Two-electron density-matrix bounds for SiN, (9e, 8o)

The bond length is set to 1.57 Å. H is the Coulomb Hamiltonian of 9 electrons in the 8 natural orbitals of a ²A₁ CASSCF/def2-TZVP solution, with 6 inner orbitals (4 a₁, 1 b₁, 1 b₂) kept full. This finite model is defined by its integrals in double precision, and its lower bounds say nothing about the continuum.

Orbitals (C2v labels; main atomic weights):
1 (a₁): σ; N 2s 57%, Si 3s 28%
2 (a₁): mixed σ; Si 3s 51%, N 2s 21%
3 (b₁), 4 (b₂): π; N 2p 69%, Si 3p 30%
5 (a₁): σ; N 2p 69%, Si 3p 15%
6 (b₁), 7 (b₂): π*; Si 3p 63%, N 2p 31%
8 (a₁): σ*; Si 3p 53%, N 2s 15%

The determinant Φ with occupations |22221000⟩ and unpaired spins up lies at −343.2706 hartree. E is H's lowest doublet eigenvalue, in millihartree (mEh) from there, and −E will be called the correlation energy. How closely does each positivity condition bound E, and what does it forbid?

Energy bounds are rounded outwards (lower ones down, upper ones up). The gaps and percentages that follow come from the printed numbers, and are rounded down where marked ≥.

⟨H⟩ is linear in the one- and two-electron density matrices (the moments), so its minimum under conditions that every state obeys is a lower bound, here certified in interval arithmetic. The minimizing moments are called the optimum. With annihilators a, occupations n = a†a and their total N, ⟨B†B⟩ ≥ 0 for any linear combination B of monomials aa (D), a†a† (Q) or a†a (G). For aaa (T1) or a†aa (T2), the three-electron terms cancel in ⟨B†B + BB†⟩ ≥ 0. With S_z = S = 1/2, the sum rules are ⟨X(N↑ − 5)⟩ = ⟨X(N↓ − 4)⟩ = ⟨XS₊⟩ = 0 for X = 1 or a†a. They fix 10 ↑↑, 20 ↑↓ and 6 ↓↓ electron pairs, and 3, 12 and 6 hole pairs. The 876 distinct moments fill blocks of these sizes.
operators | A₁ | A₂ | B₁ | B₂
D, Q, ΔS_z = 0 | 24 | 8 | 16 | 16
D, Q, ΔS_z = ±1 | 8 | 4 | 8 | 8
G, ΔS_z = 0 | 48 | 16 | 32 | 32
G, ΔS_z = ±1 | 24 | 8 | 16 | 16
T1, ΔS_z = ±1/2 | 64 | 48 | 56 | 56
T1, ΔS_z = ±3/2 | 12 | 16 | 14 | 14
T2, ΔS_z = ±1/2 | 224 | 144 | 184 | 184
T2, ΔS_z = ±3/2 | 64 | 48 | 56 | 56

H couples Φ by V = 212 mEh to a function with occupations |22111110⟩ that lies Δ = 956 above it, so those two alone reach about Δ/2 − √(V² + Δ²/4) = −45. Full CI (616 ²A₁ functions) gives a state Ψ with the leading weights |22221000⟩ 0.891, |22111110⟩ 0.019, |22021200⟩ 0.016, |22201020⟩ 0.016, |21122100⟩ 0.0097, |21212010⟩ 0.0097 and occupations 1.987, 1.963, 1.919, 1.919, 1.018, 0.085, 0.085, 0.024. Another doublet lies only about 31 mEh higher, so an optimum may resemble a mixture of states more than Ψ. Ψ proves E ≤ −136.336 and is numerically exact, so a lower bound's gap to that is its own slack. Among cheaper upper bounds, CISD (79 functions) gives −121.8, CISDT (258 functions) gives −127.0 and CISDTQ (478 functions) gives −135.59, with excitations counted by orbital occupations.

In the ladder, Pauli caps each spin orbital at one electron. An eigenvalue is the least value of a condition's mean square over B with coefficients of norm 1, and the last column has those below −10⁻⁵ of the next two conditions, at each optimum.
conditions | E ≥ | gap | gap over −E | seconds | eigenvalues
D | −5509 | 5372.664 | 3941% | 0.7 | Q −3.4, G −15
D+Pauli | −3930 | 3793.664 | 2783% | 0.4 | Q −0.99, G −4.8
DQ | −1111 | 974.664 | 715% | 0.5 | G −2.0, T1 −0.42
DG | −184.0 | 47.664 | 35% | 0.6 | Q −0.076, T1 −0.071
DQG | −159.0 | 22.664 | 17% | 0.7 | T1 −0.017, T2 −0.022
DQG+T1 | −148.16 | 11.824 | 8.7% | 1.6 | T2 −0.0067
DQG+T2 | −137.660 | 1.324 | 0.97% | 11 | –
DQG+T1+T2 | −137.660 | 1.324 | 0.97% | 12 | –

D alone lets orbital 2 [mixed σ] hold 3.96 electrons, and Pauli closes 29% of the D gap.

The D+Pauli optimum violates Q, for example on orbitals 1 [σ] and 6 [π*]. For B = a†₁↑a†₆↑, B†B = (1−n₁↑)(1−n₆↑) = 1 − n₁↑ − n₆↑ + n₁↑n₆↑ has the mean 0.005 in Ψ, but −0.466 in that optimum. In all, Q closes 74% of the D+Pauli gap. Imposing this inequality alone gives E ≥ −3902, or 1.0% of the gain from Q. All of Q on these 2 orbitals gives E ≥ −3866, or 2.3% of that gain.

The DQ optimum violates G, for example on orbitals 3 [π] and 6 [π*]. Take B₁ = a†₆↑a₃↑ and B₂ = a†₃↓a₆↓.
rounded mean of | Ψ | DQ
B₁†B₁ = n₃↑(1−n₆↑) = n₃↑ − n₃↑n₆↑ | 0.952 | 0.384
B₂†B₂ = (1−n₃↓)n₆↓ = n₆↓ − n₃↓n₆↓ | 0.035 | −0.078
B₁†B₂ = a†₃↑a₆↑a†₃↓a₆↓ = a†₃↑a†₃↓a₆↓a₆↑ | −0.129 | −0.632
The last column's −0.078 for B₂ is already impossible, and the cross term makes it worse. For B = B₁ + B₂, ⟨B†B⟩ = 0.384 − 0.078 − 2×0.632 = −0.958, against 0.729 in Ψ. In all, G closes 98% of the DQ gap. Imposing this 2×2 block alone gives E ≥ −1101, or 1.1% of the gain from G. All of G on these 2 orbitals gives E ≥ −1098, or 1.4% of that gain.

The DG optimum violates Q, for example on orbitals 3, 4 [π]. For B = a†₃↓a†₄↓, B†B = (1−n₃↓)(1−n₄↓) = 1 − n₃↓ − n₄↓ + n₃↓n₄↓ has the mean 0.005 in Ψ, but −0.023 in that optimum. In all, Q closes 52% of the DG gap. Imposing this inequality alone gives E ≥ −183.7, or 1.2% of the gain from Q. All of Q on these 2 orbitals gives E ≥ −183.6, or 1.6% of that gain.

The DQG optimum violates T1, for example on orbitals 3 [π] and 6 [π*]. For B = a₆↓a₃↓a₃↑ (braces are anticommutators), {B†, B} = n₃↑n₃↓n₆↓ + (1−n₃↑)(1−n₃↓)(1−n₆↓) = 1 − n₃↑ − n₃↓ − n₆↓ + n₃↑n₃↓ + n₃↑n₆↓ + n₃↓n₆↓ has the mean 0.003 in Ψ, but −0.006 in that optimum. In all, T1 closes 48% of the DQG gap. Imposing this inequality alone gains next to nothing. All of T1 on these 2 orbitals gains next to nothing.

The DQG optimum violates T2, for example on orbitals 4 [π] and 6, 7 [π*]. For B = a†₆↑a₇↓a₄↓, {B†, B} = n₄↓(1−n₆↑)n₇↓ + (1−n₄↓)n₆↑(1−n₇↓) = n₆↑ − n₄↓n₆↑ + n₄↓n₇↓ − n₆↑n₇↓ has the mean 0.003 in Ψ, but −0.009 in that optimum. In all, T2 closes 94% of the DQG gap. Imposing this inequality alone gains next to nothing. All of T2 on these 3 orbitals gives E ≥ −158.4, or 2.8% of the gain from T2.

The DQG+T1 optimum violates T2, for example on orbitals 3, 4 [π] and 6, 7 [π*]. Take B₁ = a†₄↓a₇↑a₆↑, B₂ = a†₄↓a₇↑a₃↑ and B₃ = a†₇↓a₇↑a₆↑.
rounded mean of | Ψ | DQG+T1
{B₁†, B₁} = (1−n₄↓)n₆↑n₇↑ + n₄↓(1−n₆↑)(1−n₇↑) = n₄↓ − n₄↓n₆↑ − n₄↓n₇↑ + n₆↑n₇↑ | 0.9066 | 0.8728
{B₂†, B₂} = n₃↑(1−n₄↓)n₇↑ + (1−n₃↑)n₄↓(1−n₇↑) | 0.0477 | 0.0559
{B₃†, B₃} = n₆↑n₇↑(1−n₇↓) + (1−n₆↑)(1−n₇↑)n₇↓ | 0.0122 | 0.0071
{B₁†, B₂} = [(1−n₄↓)n₇↑ − n₄↓(1−n₇↑)]a†₆↑a₃↑ = −(n₄↓ − n₇↑)a†₆↑a₃↑ | −0.0268 | −0.0296
{B₁†, B₃} = −[n₆↑n₇↑ − (1−n₆↑)(1−n₇↑)]a†₇↓a₄↓ = (1 − n₆↑ − n₇↑)a†₇↓a₄↓ | −0.0284 | −0.0320
{B₂†, B₃} = [n₇↑ + (1−n₇↑)]a†₃↑a†₇↓a₆↑a₄↓ = a†₃↑a†₇↓a₆↑a₄↓ | −0.0173 | −0.0195
For B = B₁ + 5B₂ + 13B₃, the last column gives ⟨B†B + BB†⟩ = 0.8728 + 25×0.0559 + 169×0.0071 − 10×0.0296 − 26×0.0320 − 130×0.0195 = −0.1928, against 0.9055 in Ψ. In all, T2 closes 89% of the DQG+T1 gap. Imposing this 3×3 block alone gives E ≥ −148.13, or 0.3% of the gain from T2. All of T2 on these 4 orbitals gives E ≥ −147.44, or 6.9% of that gain.

The optima's moments, here and above, are uncertified. In this selection, n with no arrow counts both spins, and S is an orbital's spin.
rounded mean of | Ψ | DQG+T1+T2 | DQG+T1 | DQG | DQ
n₁ | 1.987 | 1.986 | 1.983 | 1.979 | 1.645
n₂ | 1.963 | 1.962 | 1.953 | 1.940 | 1.343
n₃, n₄ | 1.919 | 1.916 | 1.884 | 1.858 | 1.388
n₅ | 1.018 | 1.020 | 1.072 | 1.128 | 1.313
n₆, n₇ | 0.085 | 0.088 | 0.097 | 0.101 | 0.677
n₈ | 0.024 | 0.025 | 0.029 | 0.034 | 0.570
a†₆↑a†₆↓a₃↓a₃↑ | −0.129 | −0.131 | −0.137 | −0.129 | −0.632
a†₆↑a†₆↓a₂↓a₂↑ | −0.043 | −0.044 | −0.060 | −0.084 | −0.136
a†₈↑a†₈↓a₁↓a₁↑ | −0.033 | −0.034 | −0.039 | −0.047 | −0.007
S₃·S₆ | −0.020 | −0.019 | −0.019 | −0.020 | 0.224
S₃·S₄ | −0.008 | −0.009 | −0.011 | −0.015 | −0.028

So −137.660 ≤ E ≤ −136.336. CISD provably holds at least 121.8/159.0 ≥ 76.6% of the correlation energy by DQG, and 121.8/137.660 ≥ 88.4% by DQG+T1+T2.